From DQG towards DQG+T1+T2, one inequality at a time: HGeAs, (4e, 4o)

The model geometry is linear, with these bond lengths in Å: Ge–As 2.09; Ge–H 1.53. H is the Coulomb Hamiltonian of 4 electrons in the 4 natural orbitals of a ¹A₁ CASSCF/cc-pVTZ solution, with 31 inner orbitals (17 a₁, 2 a₂, 6 b₁, 6 b₂) kept full. This finite model is defined by its integrals in double precision, and its lower bounds say nothing about the continuum.

Orbitals (C2v labels; main atomic weights):
1 (b₁), 2 (b₂): π(Ge–As); As 4p 58%, Ge 4p 41%
3 (b₁), 4 (b₂): π*(Ge–As); Ge 4p 57%, As 4p 42%

The determinant Φ with occupations |2200⟩ lies at −4310.1808 hartree. E is H's lowest singlet eigenvalue, in millihartree (mEh) from there, and −E will be called the correlation energy. Starting from the DQG lower bound, how much does each short violated inequality of type T1 or T2 buy?

Energy bounds are rounded outwards (lower ones down, upper ones up). The gaps and percentages that follow come from the printed numbers.

⟨H⟩ is linear in the one- and two-electron density matrices (the moments), so its minimum under conditions that every state obeys is a lower bound, here certified in interval arithmetic. The minimizing moments are called the optimum. With annihilators a, occupations n = a†a and their total N, ⟨B†B⟩ ≥ 0 for any linear combination B of monomials aa (D), a†a† (Q) or a†a (G). For aaa (T1) or a†aa (T2), the three-electron terms cancel in ⟨B†B + BB†⟩ ≥ 0. The moments are spin-invariant, and obey the sum rules ⟨X(N − 4)⟩ = ⟨XS_z⟩ = 0 for X = 1 or a†a.

Full CI (12 ¹A₁ functions) gives a state Ψ with the leading weights |2200⟩ 0.907, |0220⟩ 0.029, |2002⟩ 0.029, |1111⟩ 0.029, |0022⟩ 0.0035, |2020⟩ 0.00057 and occupations 1.904, 1.904, 0.096, 0.096. Ψ proves E ≤ −50.134 and is numerically exact, so a lower bound's gap to that is its own slack. DQG gives E ≥ −52.349, a gap of 4.4% of the correlation energy, and DQG+T1+T2 gives E ≥ −50.803 (1.3%, in 0.08 s). Each step below finds a few monomials that expose a violation in the last optimum, imposes the condition on all their combinations (a small block of its matrix), and minimizes again. Progress is given as a share of the way from DQG to DQG+T1+T2. Moments are uncertified, and those of the DQG optimum include the occupations 1.894, 1.894, 0.106, 0.106.

Step 1. The optimum violates T1 on orbitals 1, 2 [π(Ge–As)] and 4 [π*(Ge–As)]. Take B₁ = a₄↑a₂↑a₁↓ and B₂ = a₄↓a₂↑a₁↑ (braces are anticommutators).
rounded mean of | Ψ | DQG
{B₁†, B₁} = n₁↓n₂↑n₄↑ + (1−n₁↓)(1−n₂↑)(1−n₄↑) = 1 − n₁↓ − n₂↑ − n₄↑ + n₁↓n₂↑ + n₁↓n₄↑ + n₂↑n₄↑ | 0.0048 | 0.0053
{B₂†, B₂} = n₁↑n₂↑n₄↓ + (1−n₁↑)(1−n₂↑)(1−n₄↓) | 0.0049 | 0.0038
{B₁†, B₂} = [n₂↑ + (1−n₂↑)]a†₁↓a†₄↑a₄↓a₁↑ = a†₁↓a†₄↑a₄↓a₁↑ | 0.0048 | 0.0069
In the last column the cross term's size exceeds the Cauchy–Schwarz limit √(0.0053×0.0038) = 0.0045. For B = B₁ − B₂, ⟨B†B + BB†⟩ = 0.0053 + 0.0038 − 2×0.0069 = −0.0047, against 0.0001 in Ψ. Then E ≥ −52.280, up by 0.069, and 4.5% of the way.

Step 2. The optimum violates T1 on orbitals 1, 2 [π(Ge–As)] and 3, 4 [π*(Ge–As)]. Take B₁ = a₄↓a₂↑a₁↑ and B₂ = a₃↑a₁↓a₁↑.
rounded mean of | Ψ | after step 1
{B₁†, B₁} = n₁↑n₂↑n₄↓ + (1−n₁↑)(1−n₂↑)(1−n₄↓) = 1 − n₁↑ − n₂↑ − n₄↓ + n₁↑n₂↑ + n₁↑n₄↓ + n₂↑n₄↓ | 0.0049 | 0.0052
{B₂†, B₂} = n₁↑n₁↓n₃↑ + (1−n₁↑)(1−n₁↓)(1−n₃↑) | 0.0011 | −0.0008
{B₁†, B₂} = [n₁↑ + (1−n₁↑)]a†₂↑a†₄↓a₃↑a₁↓ = a†₂↑a†₄↓a₃↑a₁↓ | −0.0023 | −0.0051
The last column's −0.0008 for B₂ is already impossible, and the cross term makes it worse. For B = B₁ + B₂, ⟨B†B + BB†⟩ = 0.0052 − 0.0008 − 2×0.0051 = −0.0058, against 0.0014 in Ψ. Then E ≥ −51.904, up by 0.376, and 29% of the way.

Step 3. The optimum violates T1 on orbitals 1, 2 [π(Ge–As)] and 3 [π*(Ge–As)]. Take B₁ = a₃↓a₂↑a₁↑ and B₂ = a₃↑a₂↓a₁↑.
rounded mean of | Ψ | after step 2
{B₁†, B₁} = n₁↑n₂↑n₃↓ + (1−n₁↑)(1−n₂↑)(1−n₃↓) = 1 − n₁↑ − n₂↑ − n₃↓ + n₁↑n₂↑ + n₁↑n₃↓ + n₂↑n₃↓ | 0.0049 | 0.0048
{B₂†, B₂} = n₁↑n₂↓n₃↑ + (1−n₁↑)(1−n₂↓)(1−n₃↑) | 0.0048 | 0.0039
{B₁†, B₂} = [n₁↑ + (1−n₁↑)]a†₂↑a†₃↓a₃↑a₂↓ = a†₂↑a†₃↓a₃↑a₂↓ | 0.0048 | 0.0063
In the last column the cross term's size exceeds the Cauchy–Schwarz limit √(0.0048×0.0039) = 0.0043. For B = B₁ − B₂, ⟨B†B + BB†⟩ = 0.0048 + 0.0039 − 2×0.0063 = −0.0039, against 0.0001 in Ψ. Then E ≥ −51.860, up by 0.044, and 32% of the way.

Step 4. The optimum violates T1 on orbitals 1, 2 [π(Ge–As)] and 3, 4 [π*(Ge–As)]. Take B₁ = a₄↑a₁↓a₁↑ and B₂ = a₃↑a₂↑a₁↓.
rounded mean of | Ψ | after step 3
{B₁†, B₁} = n₁↑n₁↓n₄↑ + (1−n₁↑)(1−n₁↓)(1−n₄↑) = 1 − n₁↑ − n₁↓ − n₄↑ + n₁↑n₁↓ + n₁↑n₄↑ + n₁↓n₄↑ | 0.0587 | 0.0653
{B₂†, B₂} = n₁↓n₂↑n₃↑ + (1−n₁↓)(1−n₂↑)(1−n₃↑) | 0.0194 | 0.0208
{B₁†, B₂} = −[n₁↓ + (1−n₁↓)]a†₁↑a†₄↑a₃↑a₂↑ = −a†₁↑a†₄↑a₃↑a₂↑ | −0.0337 | −0.0384
In the last column the cross term's size exceeds the Cauchy–Schwarz limit √(0.0653×0.0208) = 0.0369. For B = B₁ + 2B₂, ⟨B†B + BB†⟩ = 0.0653 + 4×0.0208 − 4×0.0384 = −0.0051, against 0.0015 in Ψ. Then E ≥ −51.633, up by 0.227, and 46% of the way.

Step 5. The optimum violates T1 on orbitals 1, 2 [π(Ge–As)] and 3, 4 [π*(Ge–As)]. Take B₁ = a₄↓a₄↑a₁↑ and B₂ = a₄↑a₃↑a₂↓.
rounded mean of | Ψ | after step 4
{B₁†, B₁} = n₁↑n₄↑n₄↓ + (1−n₁↑)(1−n₄↑)(1−n₄↓) = 1 − n₁↑ − n₄↑ − n₄↓ + n₁↑n₄↑ + n₁↑n₄↓ + n₄↑n₄↓ | 0.0587 | 0.0641
{B₂†, B₂} = n₂↓n₃↑n₄↑ + (1−n₂↓)(1−n₃↑)(1−n₄↑) | 0.0049 | 0.0060
{B₁†, B₂} = −[n₄↑ + (1−n₄↑)]a†₁↑a†₄↓a₃↑a₂↓ = −a†₁↑a†₄↓a₃↑a₂↓ | −0.0169 | −0.0211
In the last column the cross term's size exceeds the Cauchy–Schwarz limit √(0.0641×0.0060) = 0.0196. For B = B₁ + 3B₂, ⟨B†B + BB†⟩ = 0.0641 + 9×0.0060 − 6×0.0211 = −0.0085, against 0.0014 in Ψ. Then E ≥ −51.570, up by 0.063, and 50% of the way.

Step 6. The optimum violates T1 on orbitals 1, 2 [π(Ge–As)] and 3, 4 [π*(Ge–As)]. Take B₁ = a₃↑a₂↓a₁↑ and B₂ = a₄↑a₂↓a₂↑.
rounded mean of | Ψ | after step 5
{B₁†, B₁} = n₁↑n₂↓n₃↑ + (1−n₁↑)(1−n₂↓)(1−n₃↑) = 1 − n₁↑ − n₂↓ − n₃↑ + n₁↑n₂↓ + n₁↑n₃↑ + n₂↓n₃↑ | 0.0048 | 0.0050
{B₂†, B₂} = n₂↑n₂↓n₄↑ + (1−n₂↑)(1−n₂↓)(1−n₄↑) | 0.0011 | 0.0009
{B₁†, B₂} = [n₂↓ + (1−n₂↓)]a†₁↑a†₃↑a₄↑a₂↑ = a†₁↑a†₃↑a₄↑a₂↑ | 0.0023 | 0.0029
For B = B₁ − 2B₂, the last column gives ⟨B†B + BB†⟩ = 0.0050 + 4×0.0009 − 4×0.0029 = −0.0030, against 0.0000 in Ψ. Then E ≥ −51.520, up by 0.050, and 54% of the way.

Step 7. The optimum violates T1 on orbitals 1, 2 [π(Ge–As)] and 3, 4 [π*(Ge–As)]. Take B₁ = a₃↓a₃↑a₂↑ and B₂ = a₄↑a₃↑a₁↓.
rounded mean of | Ψ | after step 6
{B₁†, B₁} = n₂↑n₃↑n₃↓ + (1−n₂↑)(1−n₃↑)(1−n₃↓) = 1 − n₂↑ − n₃↑ − n₃↓ + n₂↑n₃↑ + n₂↑n₃↓ + n₃↑n₃↓ | 0.0587 | 0.0634
{B₂†, B₂} = n₁↓n₃↑n₄↑ + (1−n₁↓)(1−n₃↑)(1−n₄↑) | 0.0049 | 0.0064
{B₁†, B₂} = [n₃↑ + (1−n₃↑)]a†₂↑a†₃↓a₄↑a₁↓ = a†₂↑a†₃↓a₄↑a₁↓ | 0.0169 | 0.0207
In the last column the cross term's size exceeds the Cauchy–Schwarz limit √(0.0634×0.0064) = 0.0201. For B = B₁ − 3B₂, ⟨B†B + BB†⟩ = 0.0634 + 9×0.0064 − 6×0.0207 = −0.0032, against 0.0014 in Ψ. Then E ≥ −51.511, up by 0.009, and 54% of the way.

Step 8. The optimum violates T1 on orbitals 1, 2 [π(Ge–As)] and 3, 4 [π*(Ge–As)]. Take B₁ = a₃↑a₂↓a₂↑, B₂ = a₄↓a₄↑a₁↑, B₃ = a₄↑a₃↑a₂↓ and B₄ = a₃↑a₁↓a₁↑, with {B₁†, B₂} = 0.
rounded mean of | Ψ | after step 7
{B₁†, B₁} = n₂↑n₂↓n₃↑ + (1−n₂↑)(1−n₂↓)(1−n₃↑) = 1 − n₂↑ − n₂↓ − n₃↑ + n₂↑n₂↓ + n₂↑n₃↑ + n₂↓n₃↑ | 0.05872 | 0.06280
{B₂†, B₂} = n₁↑n₄↑n₄↓ + (1−n₁↑)(1−n₄↑)(1−n₄↓) | 0.05872 | 0.06277
{B₃†, B₃} = n₂↓n₃↑n₄↑ + (1−n₂↓)(1−n₃↑)(1−n₄↑) | 0.00490 | 0.00665
{B₄†, B₄} = n₁↑n₁↓n₃↑ + (1−n₁↑)(1−n₁↓)(1−n₃↑) | 0.00114 | 0.00122
{B₁†, B₃} = [n₂↓n₃↑ − (1−n₂↓)(1−n₃↑)]a†₂↑a₄↑ = −(1 − n₂↓ − n₃↑)a†₂↑a₄↑ | 0.00052 | 0.00235
{B₁†, B₄} = [n₃↑ + (1−n₃↑)]a†₂↑a†₂↓a₁↓a₁↑ = a†₂↑a†₂↓a₁↓a₁↑ | 0.00816 | 0.00873
{B₂†, B₃} = −[n₄↑ + (1−n₄↑)]a†₁↑a†₄↓a₃↑a₂↓ = −a†₁↑a†₄↓a₃↑a₂↓ | −0.01690 | −0.02043
{B₂†, B₄} = [n₁↑ + (1−n₁↑)]a†₄↑a†₄↓a₃↑a₁↓ = a†₄↑a†₄↓a₃↑a₁↓ | −0.00010 | −0.00045
{B₃†, B₄} = −[n₃↑ + (1−n₃↑)]a†₂↓a†₄↑a₁↓a₁↑ = −a†₂↓a†₄↑a₁↓a₁↑ | 0.00010 | 0.00023
For B = B₁ − 2B₂ − 6B₃ − 5B₄, the last column gives ⟨B†B + BB†⟩ = 0.06280 + 4×0.06277 + 36×0.00665 + 25×0.00122 − 12×0.00235 − 10×0.00873 − 24×0.02043 − 20×0.00045 + 60×0.00023 = −0.01724, against 0.00906 in Ψ. Then E ≥ −51.508, up by 0.003, and 54% of the way.

Some later steps, taken in the same way:
step | type | the block's lowest eigenvalue | E ≥ | of the way | gap over −E
10 | T1 | −0.00015 | −51.505 | 55% | 2.7%
15 | T1 | −0.000037 | −51.492 | 55% | 2.7%
20 | T1 | −0.000015 | −51.489 | 56% | 2.7%
30 | T1 | −0.000007 | −51.485 | 56% | 2.7%
40 | T1 | −0.000003 | −51.484 | 56% | 2.7%

At step 10, withdrawing the block of step 1, 2, 3, 4, 5, 6, 7 or 8 would cost 0.004, 0.087, under 0.001, 0.001, under 0.001, 0.038, 0.002 or 0.002 mEh. After step 40, the whole matrices still have an eigenvalue of −0.00005 in T1 and −0.0027 in T2.